Effective mass along ∇x from the ground state's density, in a simple cubic lattice with space group P4̄3m

In the infinite continuum, H = −∇² + (∇²√ρ)/√ρ has ground state √ρ, where

ρ = 1 − 0.08 C₁ − 0.8 C₂
C₁ = cos x + cos y + cos z
C₂ = sin x sin y sin z

For small k along ∇x the lowest band is φ|k|². Bound φ = m/m*, which is also a mean-field condensate's superfluid fraction at this density.

Bounds are rounded outwards (lower ones down, upper ones up). Percentages come from the printed numbers.

For periodic u, the state √ρ exp(iκ(x + u)) has energy κ²J, where J = ⟨ρ|∇(x + u)|²⟩ is a mean over the cell. The best u is exact to order κ², so φ = min J. Subdividing the cell proves 0.18 ≤ ρ ≤ 1.82, so φ ≥ 0.18. By Cauchy–Schwarz, any conserved current also gives a lower bound. A uniform one gives φ ≥ 1/⟨1/ρ⟩ ≥ 0.88, and straight streamlines (Leggett) the mean of each line's harmonic mean, φ ≥ 0.90. At fixed x, ρ averages to 1 − 0.08 cos x, so the best u(x) gives the harmonic mean of that, φ ≤ 0.997.

Any u has a residual r = ∇·ρ∇(x + u), and correcting it would lower J by exactly ⟨r (−∇·ρ∇)⁻¹ r⟩. Replacing ρ there by its extremes puts the minimum between J − R/0.18 and J − R/1.82, where R = ⟨r (−∇²)⁻¹ r⟩. These nine waves are needed, with −∇²f = tf:

wave | t | mean square
f₁ = sin x | 1 | 1/2
f₂ = cos x sin y sin z | 3 | 1/8
f₃ = sin x cos y + sin x cos z | 2 | 1/2
f₄ = sin y sin z | 2 | 1/4
f₅ = sin 2x | 4 | 1/2
f₆ = cos 2x sin y sin z | 6 | 1/8
f₇ = cos x sin 2y sin z + cos x sin y sin 2z | 6 | 1/4
f₈ = sin 2x cos 2y + sin 2x cos 2z | 8 | 1/2
f₉ = sin 2x cos 2y cos 2z | 12 | 1/8

∇x·∇C₁ = −f₁ and ∇x·∇C₂ = f₂. So u = 0 has r = 0.08 f₁ − 0.8 f₂ and R = 0.08²×(1/2)/1 + 0.8²×(1/8)/3 ≈ 0.02987, giving 0.834 ≤ φ ≤ 0.984, which gains nothing from below. Next vary u in f₁ and f₂.

−∇·(C₁∇f₁) = f₃ + f₅
−∇·(C₂∇f₁) = −f₆
−∇·(C₁∇f₂) = f₄ + 2 f₆ + 2 f₇
−∇·(C₂∇f₂) = (1/4) f₅ − (1/2) f₈ + (3/4) f₉

With coefficients c₁ and c₂, J = 1 − 0.08 c₁ + 0.2 c₂ + 0.5 c₁² + 0.375 c₂². Near its minimum, u = 0.08 f₁ − 0.27 f₂ has J ≈ 0.97014 and
r = 0.01 f₂ + 0.0064 f₃ − 0.0216 f₄ − 0.0476 f₅ − 0.1072 f₆ − 0.0432 f₇ + 0.108 f₈ − 0.162 f₉.
Then R ≈ 0.001675 (its largest parts being 44% from f₈, 17% from f₅ and 16% from f₉), so 0.9608 ≤ φ ≤ 0.9693. The best u has the symmetry of ∇x·∇ρ, and all such waves up to a cutoff give:

symmetrized waves in u | J ≤ | φ ≥ | φ ≤ | width/(1 − φ) | time
5 with t ≤ 3 | 0.9701 | 0.9613 | 0.9692 | 25% | 1 ms
13 with t ≤ 6 | 0.9695 | 0.9636 | 0.9689 | 17% | 1 ms
29 with t ≤ 12 | 0.96827 | 0.96774 | 0.96822 | 1.5% | 1 ms
65 with t ≤ 21 | 0.968162 | 0.968061 | 0.968152 | 0.29% | 2 ms
148 with t ≤ 38 | 0.9681344 | 0.9681257 | 0.9681335 | 0.024% | 3 ms
326 with t ≤ 67 | 0.96813182 | 0.96813122 | 0.96813176 | 0.0017% | 8 ms

So 1.03291725 ≤ m*/m ≤ 1.03291784. Second order in ρ − 1 gives 1 − 0.02987, which is provably too high, by about 6.3% of 1 − φ.

Changing the modulation gives:

ρ | second order | certified φ
1 − 0.04 C₁ − 0.4 C₂ | 0.9925 | [0.9924, 0.9925]
1 − 0.8 C₂ | 0.9733 | [0.9716, 0.9717]
1 − 0.08 C₁ | 0.9968 | [0.9967, 0.9968]